Casimir bounds for a Heisenberg magnet in a field on an infinite decorated chain of three sites per cell

Site i has spin sᵢ and spin vector Sᵢ (ħ = 1). H is the sum of h over all shifts of the site numbers by multiples of 3. Enclose the ground-state energy per cell, e₀, for
  (a) h = S₁·S₂ + S₁·S₅ + S₂·S₃ + S₂·S₄ + S₂·S₆ + S₃·S₅ − (7/2)(S₁ᶻ + S₂ᶻ + S₃ᶻ), with all spins 1/2
  (b) h = S₁·S₂ + S₁·S₅ + S₂·S₃ + S₂·S₄ + S₂·S₆ + S₃·S₅ − 17(S₁ᶻ + S₂ᶻ + S₃ᶻ), with all spins 5/2

Bounds are rounded outwards (lower ones down, upper ones up). Percentages come from the rounded numbers as printed.

(a) Giving each term its own lowest eigenvalue, e₀ ≥ −39/4. Larger blocks can do better, and the addition of angular momenta solves some of them. Translates of a term count as the same term.

If the spins of two groups of sites add up to p ≥ q, the scalar product of their spin vectors is at least −q(p + 1). Two groups of sites whose spins add up to p and q have, at total spin S, a scalar product of at least [S(S+1) − p(p+1) − q(q+1)]/2. When a block's field μ equals one of its allowed values of S, S(S+1)/2 − μS is least there. Allowing single bonds to take shares of the field, write h as the sum of the left sides in
  (5/2)(−S₁ᶻ) ≥ −5/4
  −S₃ᶻ ≥ −1/2
  S₄·S₂ ≥ −(1/2)·(3/2) = −3/4
  S₁·S₂ − (S₁ + S₂)ᶻ ≥ (2 − 2·(3/4))/2 − 1 = −3/4
  S₁·S₅ ≥ −3/4
  S₅·S₃ − (S₃ + S₅)ᶻ ≥ −3/4
  (1/2)S₂·S₃ ≥ −(1/2)·(1/2)·(3/2) = −3/8
  (1/2)[S₂·S₃ − (S₂ + S₃)ᶻ] ≥ (1/2)[(2 − 2·(3/4))/2 − 1] = −3/8
  S₂·S₆ − (S₂ + S₆)ᶻ ≥ −3/4
The shared terms add up: −5/2 − 1 = −7/2 for S₁ᶻ; −1 − 1 − 1/2 − 1 = −7/2 for S₃ᶻ, S₂ᶻ; 1/2 + 1/2 = 1 for S₂·S₃. So e₀ ≥ −25/4 = −6.25.

Allowing stars (a site with some of its neighbours), write h as the sum of the left sides in
  (7/9)[S₅·(S₁ + S₃) − (3/2)(S₁ + S₃ + S₅)ᶻ] ≥ (7/9)[(15/4 − 3/4 − 2)/2 − 9/4] = −49/36
  (7/9)[S₂·(S₁ + S₄) − (3/2)(S₁ + S₂ + S₄)ᶻ] ≥ −49/36
  (7/9)[S₂·(S₃ + S₆) − (3/2)(S₂ + S₃ + S₆)ᶻ] ≥ −49/36
  (2/9)S₅·(S₁ + S₃ + S₄ + S₆ + S₇ + S₉) ≥ −(2/9)·(1/2)·4 = −4/9
Here 7/9 + 2/9 = 1 for S₁·S₅, S₃·S₅, S₁·S₂, S₂·S₄, S₂·S₃, S₂·S₆; −(7/9)·(3/2) − (7/9)·(3/2) − (7/9)·(3/2) = −7/2 for S₂ᶻ; −(7/9)·(3/2) − (7/9)·3 = −7/2 for S₁ᶻ, S₃ᶻ. So e₀ ≥ −163/36 ≥ −4.5278.

Allowing bipartite blocks (two groups with every bond between them), write h as the sum of the left sides in
  (1/2)[S₅·(S₁ + S₃) − (3/2)(S₁ + S₃ + S₅)ᶻ] ≥ (1/2)[(15/4 − 3/4 − 2)/2 − 9/4] = −7/8
  (1/2)[S₂·(S₄ + S₆) − (3/2)(S₂ + S₄ + S₆)ᶻ] ≥ −7/8
  (1/2)[(S₂ + S₅)·(S₁ + S₃ + S₄ + S₆) − 2(S₁ + S₂ + S₃ + S₄ + S₅ + S₆)ᶻ] ≥ (1/2)[(6 − 2 − 6)/2 − 4] = −5/2
Here 1/2 + 1/2 = 1 for S₁·S₅, S₃·S₅, S₂·S₄, S₂·S₆; −(1/2)·(3/2) − (1/2)·(3/2) − (1/2)·4 = −7/2 for S₂ᶻ, S₁ᶻ, S₃ᶻ; (1/2)·2 = 1 for S₁·S₂, S₂·S₃. So e₀ ≥ −17/4 = −4.25.

For an upper bound, take coherent spins in a plane that contains the field, with sites 1 to 3 at 330°, 60°, 330° from the field in every cell. Each bond gives its coupling times sᵢsⱼ times a cosine, and each site its field term with sᵢ times a cosine. Leaving out any zeros, ⟨h⟩ = −(7/4)·(√3/2) − (7/4)·(1/2) − (7/4)·(√3/2) = −7/8 − 7√3/4 ≤ −3.9060.

Hence −4.25 ≤ e₀ ≤ −3.9060, a gap of 8.8% of the trial energy's depth below the spectrum's mean (at 0). A ring of 12 sites gives −4.093 (uncertified).

(b) Term by term, e₀ ≥ −180.

Allowing single bonds to take shares of the field, write h as the sum of the left sides in
  8(−S₁ᶻ) ≥ −20
  9(−S₃ᶻ) ≥ −45/2
  S₄·S₂ − 3(S₂ + S₄)ᶻ ≥ (12 − 2·(35/4))/2 − 9 = −47/4
  S₁·S₂ − 3(S₁ + S₂)ᶻ ≥ −47/4
  S₁·S₅ − 3(S₁ + S₅)ᶻ ≥ −47/4
  S₅·S₃ − 2(S₃ + S₅)ᶻ ≥ (6 − 2·(35/4))/2 − 4 = −39/4
  S₂·S₃ − 3(S₂ + S₃)ᶻ ≥ −47/4
  S₂·S₆ − 3(S₂ + S₆)ᶻ ≥ −47/4
Here −8 − 1·3 − 1·3 − 1·3 = −17 for S₁ᶻ; −9 − 1·2 − 1·3 − 1·3 = −17 for S₃ᶻ; −1·3 − 1·3 − 1·3 − 1·2 − 1·3 − 1·3 = −17 for S₂ᶻ. So e₀ ≥ −111.

Allowing stars, write h as the sum of the left sides in
  S₅·(S₁ + S₆) − (11/2)(S₁ + S₅ + S₆)ᶻ ≥ (143/4 − 35/4 − 30)/2 − 121/4 = −127/4
  (1/2)[S₅·(S₃ + S₄) − (11/2)(S₃ + S₄ + S₅)ᶻ] ≥ (1/2)[(143/4 − 35/4 − 30)/2 − 121/4] = −127/8
  (1/2)[S₅·(S₃ + S₇) − (13/2)(S₃ + S₅ + S₇)ᶻ] ≥ (1/2)[(195/4 − 35/4 − 30)/2 − 169/4] = −149/8
  (1/2)[S₂·(S₁ + S₆) − (11/2)(S₁ + S₂ + S₆)ᶻ] ≥ −127/8
  (1/2)[S₂·(S₄ + S₆) − (11/2)(S₂ + S₄ + S₆)ᶻ] ≥ −127/8
Here −1·(11/2) − (1/2)·(11/2) − (1/2)·(13/2) − (1/2)·(11/2) − (1/2)·(11/2) = −17 for S₂ᶻ, S₁ᶻ, S₃ᶻ; 1/2 + 1/2 = 1 for S₃·S₅, S₁·S₂, S₂·S₄, S₂·S₆. So e₀ ≥ −98.

Allowing bipartite blocks, write h as the sum of the left sides in
  (1/2)[S₅·(S₁ + S₃) − (11/2)(S₁ + S₃ + S₅)ᶻ] ≥ −127/8
  (1/2)[S₂·(S₄ + S₆) − (11/2)(S₂ + S₄ + S₆)ᶻ] ≥ −127/8
  (1/4)[(S₂ + S₅)·(S₁ + S₃ + S₄ + S₆) − 11(S₁ + S₂ + S₃ + S₄ + S₅ + S₆)ᶻ] ≥ (1/4)[(132 − 30 − 110)/2 − 121] = −125/4
  (1/4)[(S₂ + S₅)·(S₁ + S₃ + S₄ + S₆) − 12(S₁ + S₂ + S₃ + S₄ + S₅ + S₆)ᶻ] ≥ (1/4)[(156 − 30 − 110)/2 − 144] = −34
Here 1/2 + 1/4 + 1/4 = 1 for S₁·S₅, S₃·S₅, S₂·S₄, S₂·S₆; −(1/2)·(11/2) − (1/2)·(11/2) − (1/4)·22 − (1/4)·24 = −17 for S₂ᶻ, S₁ᶻ, S₃ᶻ; (1/4)·2 + (1/4)·2 = 1 for S₁·S₂, S₂·S₃. So e₀ ≥ −97.

For an upper bound, take coherent spins in a plane that contains the field, with sites 1 to 3 at 330°, 60°, 330° from the field in every cell. Then ⟨h⟩ = −(85/2)·(√3/2) − (85/2)·(1/2) − (85/2)·(√3/2) = −85/4 − 85√3/2 ≤ −94.8621.

Hence −97 ≤ e₀ ≤ −94.8621, a gap of 2.3% of the trial energy's depth below the spectrum's mean (at 0).